Weighted clusters for the transverse-field Ising ferromagnet on the three-dimensional Lieb lattice, h = 3

Spins 1/2 with Pauli matrices X, Y, Z sit on the infinite three-dimensional Lieb lattice (a simple cubic lattice with an extra site on every bond). Its 3D cell has four sites (A, B1 to B3), and B1(0,1,0) is B1 shifted by (0,1,0) cells. Each cell's six bonds are equivalent, with J = −1: A–B1, A–B1(0,1,0), A–B2, A–B2(0,0,1), A–B3, A–B3(−1,0,0).
H = Σ J ZᵢZⱼ − h Σ Xᵢ counts each bond once, with h = 3. Bound the ground-state energy per site, e.

Bounds are rounded outwards (lower ones down, upper ones up), and a tiny safety margin can shift even round values. Unless stated otherwise, gaps and percentages come from the printed numbers.

Let z be the mean of ⟨ZZ⟩ over the bonds and x(A), x(B) those of ⟨X⟩ over each letter's sites. Then e = −1.5 z − 0.75 x(A) − 2.25 x(B). A site's X term anticommutes with its half of its bonds, of norm 3 at an A site and 1 at a B site. Their squares add, so e ≥ −(1/4)√(3² + 3²) − (3/4)√(3² + 1²) ≥ −3.4324.

Any state bounds e from above. These repeat a unit along the given cell vectors, perhaps with commuting or disjoint gates on top, so that interval arithmetic can evaluate them on the infinite lattice.
optimized unit | repeated by | e ≤
four unentangled spins | (1,0,0) (0,1,0) (0,0,1) | −3.0233
four spins with 6 commuting gates exp(−iθSᶻSᶻ), one a bond, in local axes | (1,0,0) (0,1,0) (0,0,1) | −3.1232
one 16-site cluster | (1,1,−1) (1,0,1) (1,−1,−1) | −3.0849
one 16-site cluster joined by four 4-site gates | (1,1,0) (1,0,−2) (1,−1,0) | −3.1258

For Anderson's cluster bound, spread one cell's total couplings, −6 for z, −3 for x(A) and −9 for x(B), over the matching terms in a cluster, to make an operator W. Averaged over its symmetry copies, ⟨W⟩ = 4e in the ground state, so e ≥ λ/4 for its lowest eigenvalue λ. The weights can be tuned, and other terms added with weights that cancel over equivalent places, since neither changes that average. These are six of 35 clusters tried with tuned weights, each the best trade-off of bound and simplicity in its size range, except V, picked as a weaker contrast:
I, A with two of its six neighbours and two further sites: A, B1, B1(0,1,0), A(0,−1,0), A(0,1,0)
II, A with five of its six neighbours and one further site: A, B1, A(0,−1,0), B2, B3, B2(0,0,1), B3(−1,0,0)
III, A with its six neighbours and two further sites: A, B1, B1(0,1,0), A(0,−1,0), A(0,1,0), B2, B3, B2(0,0,1), B3(−1,0,0)
IV, A with its six neighbours and four further sites: A, B1, B1(0,1,0), B2, B3, B2(0,0,1), B3(−1,0,0), A(1,0,0), A(−1,0,0), A(0,0,1), A(0,0,−1)
V, B1 with its two neighbours and eight further sites: B1, A, A(0,−1,0), B2, B3, B2(0,−1,0), B2(0,0,1), B3(−1,0,0), B3(0,−1,0), B2(0,−1,1), B3(−1,−1,0)
VI, A with its six neighbours and six further sites: A, B1, B2, B3, B1(0,1,0), B2(0,0,1), B3(−1,0,0), A(1,0,0), A(−1,0,0), A(0,1,0), A(0,−1,0), A(0,0,1), A(0,0,−1)

The table has certified lower bounds on e, with the number of free weights in brackets. The gap is from a row's best bound to the best trial state's energy, relative to that energy's magnitude, 3.1258.
cluster | sites | bonds | equal weights | tuned weights | added pair terms | added three-site terms | gap | seconds
I | 5 | 4 | −3.2173 | −3.1994 (2) | −3.1994 (4) | −3.1994 (6) | 2.4% | <0.1
II | 7 | 6 | −3.2381 | −3.1680 (4) | −3.1651 (11) | −3.1651 (27) | 1.3% | 0.3
III | 9 | 8 | −3.2366 | −3.1517 (4) | −3.1472 (14) | −3.1471 (40) | 0.68% | 1
IV | 11 | 10 | −3.2252 | −3.1438 (4) | −3.1390 (17) | −3.1386 (76) | 0.41% | 4
V | 11 | 10 | −3.1937 | −3.1622 (2) | −3.1550 (7) | −3.1550 (21) | 0.93% | 2
VI | 13 | 12 | −3.2065 | −3.1389 (2) | −3.1386 (4) | not run | 0.41% | 5
On IV, tuned weights close 82% of the gap from −3.2252, added pair terms 4.8% and added three-site terms 0.40%. The 9 sites of III beat the 11 of V by 0.0079.

Number the sites of IV from 1 to 11. Each row's terms share its weight evenly.
for | terms | equal weight | mean in a ground state of that W | tuned weight
z | 1–2, 1–3 | −1.2 | 0.300 | −1
z | 1–4, 1–5, 1–6, 1–7 | −2.4 | 0.332 | −3.5
z | 4–11, 5–8, 6–10, 7–9 | −2.4 | 0.309 | −1.5
x(A) | 1 | −0.6 | 0.727 | −2.8
x(A) | 8, 9, 10, 11 | −2.4 | 0.943 | −0.2
x(B) | 2, 3 | −3 | 0.953 | −0.8
x(B) | 4, 5, 6, 7 | −6 | 0.907 | −8.2
Equal weights let x(A) be 0.727 on site 1 but 0.943 on the equivalent site 8. Tuning gives these two terms the weights −2.8 and −0.050, and both means become 0.885 in a mixture of the tuned W's lowest states. With these rounded weights, interval Cholesky factorization proves W ≥ −12.5760, so e ≥ −3.1440. The table's −3.1438 comes from a separate certificate, with the weights tuned to seven decimals.

That optimum still tells apart operators that the lattice makes equivalent. Added terms equalize the sets (a) and (b) in turn, each the best of up to four tried, using three of the 13 further free weights.
set | added terms | mean just before its turn | weight
(a) | Y₂Y₈, Y₃Y₈, Y₂Y₉, Y₃Y₉, Y₂Y₁₀, Y₃Y₁₀, Y₂Y₁₁, Y₃Y₁₁ | −0.048 | −0.2
(a) | Y₄Y₈, Y₆Y₈, Y₄Y₉, Y₆Y₉, Y₅Y₁₀, Y₇Y₁₀, Y₅Y₁₁, Y₇Y₁₁ | −0.009 | 0.2
(b) | Y₁Y₂, Y₁Y₃ | −0.130 | 0.5
(b) | Y₁Y₄, Y₁Y₅, Y₁Y₆, Y₁Y₇ | −0.149 | −0.2
(b) | Y₅Y₈, Y₇Y₉, Y₆Y₁₀, Y₄Y₁₁ | −0.154 | −0.3
The seven earlier weights are now −0.4, −3.7, −1.9, −2.7, −0.3, −0.2, −8.8. With this rounding, W ≥ −12.5633, so e ≥ −3.1409, a gain of 0.0031. With unrounded weights, the two steps bring 49% and 51% of the gain. The table's −3.1390 comes from a separate certificate, with all 17 free weights tuned to seven decimals.

The best lower bound is the table's entry for IV with added three-site terms, whose certificate isn't printed. So −3.1386 ≤ e ≤ −3.1258, which is 0.1025 to 0.1153 below the unentangled state's −3.0233. Quantum Monte Carlo on 864 sites at temperature 1/10 gives an uncertified −3.1291 ± 0.0008.
uncertified mean | optimum of cluster IV | best trial state | difference × coefficient in e
z | 0.2141 | 0.1688 | 0.0680
x(A) | 0.8893 | 0.9183 | −0.0218
x(B) | 0.9557 | 0.9706 | −0.0335
The last column adds up to 0.0127, which differs from cluster IV's gap of 0.0128 owing to rounding.

Retuning cluster IV, without added terms, at other values of h gives these bounds, beside its uncertified means:
h | e ≥ | z | x(A) | x(B)
0 | −1.5001 | 1.00 | 0.00 | 0.00
1 | −1.7015 | 0.87 | 0.19 | 0.46
2 | −2.2724 | 0.51 | 0.60 | 0.81
4 | −4.1009 | 0.14 | 0.95 | 0.98
5 | −5.0786 | 0.11 | 0.97 | 0.99
7 | −7.0550 | 0.07 | 0.98 | 0.99
Used as a trial state at another h, the original ground state has energy e + (−0.25 x(A) − 0.75 x(B))(h − 3), which can't be below that row's bound. Since e ≤ −3.1258, h = 4 gives 0.25 x(A) + 0.75 x(B) ≤ (−4.1009 + 3.1258)/(−1) ≤ 0.976 and h = 2 gives 0.25 x(A) + 0.75 x(B) ≥ (−2.2724 + 3.1258)/1 ≥ 0.853.